Inner projections for two electrons on a sphere

Two electrons on the surface of a sphere in ℝ³ have H = −½(∇₁² + ∇₂²) + V, with V = 10/r along the chord r, for unit radius. For a radius of 10 bohr the energy is E/100 hartree. E is the second level of symmetry ³D°, whose states are functions of r times (x₁y₂ − x₂y₁)(z₁ + z₂) + (x₁z₂ − x₂z₁)(y₁ + y₂).

Bounds are rounded outwards (lower ones down, upper ones up). Gaps come from the printed numbers.

Write the state as f(r) times the free state with orbital momenta 1 and 2. On f, H = 4 + K + V, and means ⟨…⟩ have the weight r³(4 − r²)² on [0, 2]. Here Krᵏ = ¼k(k + 8) rᵏ − k(k + 2) rᵏ⁻², so Kr = −3/r + (9/4)r, Kr² = −8 + 5r² and Kr³ = −15r + (33/4)r³. Its levels are 0, 5, 12, 21, 32, … ⟨Krᵏ⟩ = 0 and ⟨r⟩ = 128/105 give ⟨r⁻¹⟩ = 32/35, ⟨r²⟩ = 8/5, ⟨r³⟩ = 512/231, ⟨r⁴⟩ = 16/5, ⟨r⁵⟩ = 2048/429, ⟨r⁶⟩ = 256/35 and ⟨r⁷⟩ = 8192/715.

Schwarz's inequality gives V ≥ |g⟩⟨g|/⟨g²/V⟩ for any g. Choosing g = (K − ε)f makes this weaker repulsion solvable: it lifts as many of K's levels above ε as the quadratic form G = ⟨fg⟩ + ⟨g²/V⟩ has negative directions. Try f = 1 − (5/8)r², with Kf = 5 − (25/8)r² and 1/V = r/10:
⟨f²⟩ = ⟨1 − (5/4)r² + (25/64)r⁴⟩ = 1 − 2 + 5/4 = 1/4
⟨rf²⟩ = ⟨r − (5/4)r³ + (25/64)r⁵⟩ = 128/105 − 640/231 + 800/429 = 224/715.
So G = (112/3575)(ε − 5)² − (1/4)(ε − 5), negative from 5.000 to 12.980. K's next level is 12, so this proves only E − 4 ≥ 12.

At ε = 14.177, two of three levels must be lifted:
f = 1 + 2.22r − 5.25r² + 2.15r³
g = −6.66/r + 27.823 − 58.72794r + 48.17925r² − 12.74305r³
⟨fg⟩ ≈ −0.5679
⟨g²/V⟩ ≈ 0.2869;
f = 1 − 1.7r + 9.9r² − 6.25r³
g = 5.1/r − 93.377 + 114.0259r − 90.8523r² + 37.04375r³
⟨fg⟩ ≈ −61.07854
⟨g²/V⟩ ≈ 61.07377.
G ≈ [[−0.2810, −0.000581], [−0.000581, −0.00477]] is negative definite, so E − 4 ≥ 14.177. Bazley's projection on 2, 3, 4, 8 and 16 of K's eigenfunctions gives 12.000, 14.1813, 14.1831, 14.1879 and 14.18905.

Building f from the first n of 1, r, r², …, with Rayleigh–Ritz in the same, encloses E − 4. Gaps are relative to V's shift of this level, about 9.19.
n | lower | upper | gap | time
3 | 11.99 | 14.56 | 28% | 10 ms
4 | 14.177 | 14.198 | 0.23% | 10 ms
6 | 14.189245355 | 14.189245391 | 3.9×10⁻⁷% | 20 ms
So 18.189245355 ≤ E ≤ 18.189245391.